Freezing one spin at a time: a lower bound for a 12-site piece of the triangular lattice in the Hubbard model

The sites, with one orbital each, lie on a triangular grid:

 1   2
   3   4   5   6
 7           8   9
  10  11  12

The 16 nearest-neighbour bonds are 1–2–3–4–5–6, 8–9, 10–11–12, 1–3, 2–4, 3–7, 5–8, 6–8, 6–9, 7–10 and 8–12. The Hamiltonian is H = −t Σ hᵢⱼ + U Σ nᵢ↑nᵢ↓, where hᵢⱼ = Σσ (c†ᵢσ cⱼσ + h.c.) hops along a bond. Here t = 1 and U = 4, so energies are in units of t.

We bound E₀, the lowest energy of this finite lattice model with 14 electrons, from below using only 12×12 matrices.

Bounds are rounded outwards (lower ones down, upper ones up), unless marked “about”. Gaps and percentages come from the printed numbers.

The one-electron levels are −2.934, −2.571, −1.634, −0.740, −0.541, 0.185, 0.423, 1, 1.218, 1.706, 1.712 and 2.176, so 14 free electrons close a shell below a gap of 0.577. Minimizing the one-body part and the interaction separately gives about −7.62. From above, the best determinant found, which breaks spin symmetry with |n↑ − n↓| up to 0.74, gives −0.352 and a Lanczos vector of spin 0 over 627,264 determinants gives E₀ ≤ −1.757, a correlation energy of 1.405.

Every multiplet has a state with seven electrons of each spin. Write H = H↑ + H↓, where H↑ has the up spins' one-body terms and half of the interaction. The down electrons don't move in H↑ (a Falicov–Kimball model), so its minimum is found by freezing them on seven sites, raising those by 2, and filling the lowest seven levels. H↓ has the same minimum. There are 792 patterns, in 396 symmetry classes, and all were bounded in interval arithmetic in 0.02 s. These are the lowest eight and the highest two. A bond is cut if just one of its ends holds a frozen electron.

frozen on | equivalent patterns | bonds cut | moving electrons there | energy ≥
{2, 3, 4, 5, 6, 8, 10} | 2 | 8 | 2.53 | −1.8830
{2, 3, 4, 6, 8, 9, 10} | 2 | 9 | 2.54 | −1.8357
{1, 2, 3, 5, 6, 8, 10} | 2 | 9 | 2.54 | −1.8326
{2, 3, 4, 6, 8, 10, 11} | 2 | 11 | 2.67 | −1.7636
{1, 2, 3, 6, 8, 9, 10} | 2 | 8 | 2.55 | −1.7182
{2, 3, 4, 6, 7, 8, 10} | 2 | 9 | 2.64 | −1.7146
{2, 3, 5, 6, 7, 8, 10} | 2 | 9 | 2.63 | −1.7142
{1, 2, 3, 6, 8, 10, 11} | 2 | 10 | 2.69 | −1.6790
{1, 5, 6, 7, 9, 10, 11} | 2 | 8 | 2.75 | −0.6170
{1, 2, 4, 6, 9, 10, 11} | 2 | 9 | 2.94 | −0.6122

With {2, 3, 4, 5, 6, 8, 10} frozen, the filled levels are −1.643, −1.406, −1.045, −0.391, 0.474, 0.728 and 1.400, and the next is 2.653. Before rounding, the filled levels add up to the table's first energy, so E₀ ≥ 2×(−1.8830) = −3.7660. That closes 66% of the distance from −7.62 to the upper bound and leaves 143% of the correlation energy.

Nothing yet makes the frozen and the moving electrons share one density, as the two spins do at Sᶻ = 0 in any multiplet. Adding Σ wᵢ(nᵢ↑ − nᵢ↓) to H↑ and subtracting it from H↓ leaves H unchanged, and keeps the halves mirror images. A moving electron now pays wᵢ and a frozen one −wᵢ. The table gives mean densities per spin and site for the pattern above, each rounded on its own, and tuned values of w, with w₁ = 0.

equivalent sites | frozen | moving | trial state | w
1, 9 | 0 | 0.92 | 0.63 | 0
2, 6 | 1 | 0.32 | 0.58 | −0.11
3, 8 | 1 | 0.32 | 0.55 | −0.32
4, 5 | 1 | 0.50 | 0.61 | −0.09
7, 12 | 0 | 0.88 | 0.58 | −0.06
10, 11 | 1/2 | 0.55 | 0.55 | −0.08

lowest patterns now | bonds cut | filled levels' sum ≥ | Σw over the pattern | energy ≥
{1, 2, 3, 6, 8, 9, 10} | 8 | −2.3590 | −0.94 | −1.4190
{4, 6, 7, 8, 9, 10, 11} | 8 | −2.1565 | −0.74 | −1.4165
{2, 3, 4, 6, 8, 9, 10} | 9 | −2.4439 | −1.03 | −1.4139
{1, 2, 3, 5, 7, 10, 12} | 8 | −2.1326 | −0.72 | −1.4126
{1, 4, 5, 6, 8, 9, 10} | 7 | −2.1021 | −0.69 | −1.4121
{1, 2, 3, 5, 6, 8, 10} | 9 | −2.4409 | −1.03 | −1.4109

So E₀ ≥ 2×(−1.4190) = −2.8380, and the gap shrinks by 46%, to 77% of the correlation energy. For other U and electron numbers N the same steps give:

U | N | a lowest pattern at w = 0 | bonds cut | E₀ ≥ | with tuned w | E₀ ≤ (determinant)
−4 | 14 | {1, 4, 5, 7, 9, 10, 12} | 12 | −37.024 | −36.128 | −34.433
0.5 | 14 | {2, 3, 4, 6, 8, 10, 11} | 11 | −13.902 | −13.578 | −13.506
2 | 14 | {2, 3, 4, 5, 6, 8, 10} | 8 | −9.178 | −8.390 | −7.248
8 | 14 | {1, 2, 3, 4, 5, 6, 8} | 4 | 5.608 | 6.567 | 9.359
16 | 14 | {1, 2, 3, 4, 5, 6, 8} | 4 | 22.065 | 23.217 | 26.147
4 | 8 | {1, 4, 5, 9} | 8 | −13.383 | −12.878 | −10.988
4 | 10 | {1, 2, 4, 6, 7} | 9 | −11.861 | −11.682 | −9.570
4 | 12 | {2, 3, 6, 7, 8, 11} | 12 | −9.198 | −8.913 | −6.375
4 | 16 | {2, 3, 4, 5, 6, 7, 8, 9} | 4 | 4.296 | 4.798 | 6.838
4 | 18 | {1, 3, 4, 5, 7, 8, 10, 11, 12} | 6 | 13.468 | 13.980 | 15.331
4 | 20 | {1, 3, 4, 5, 7, 8, 9, 10, 11, 12} | 6 | 24.285 | 24.519 | 25.158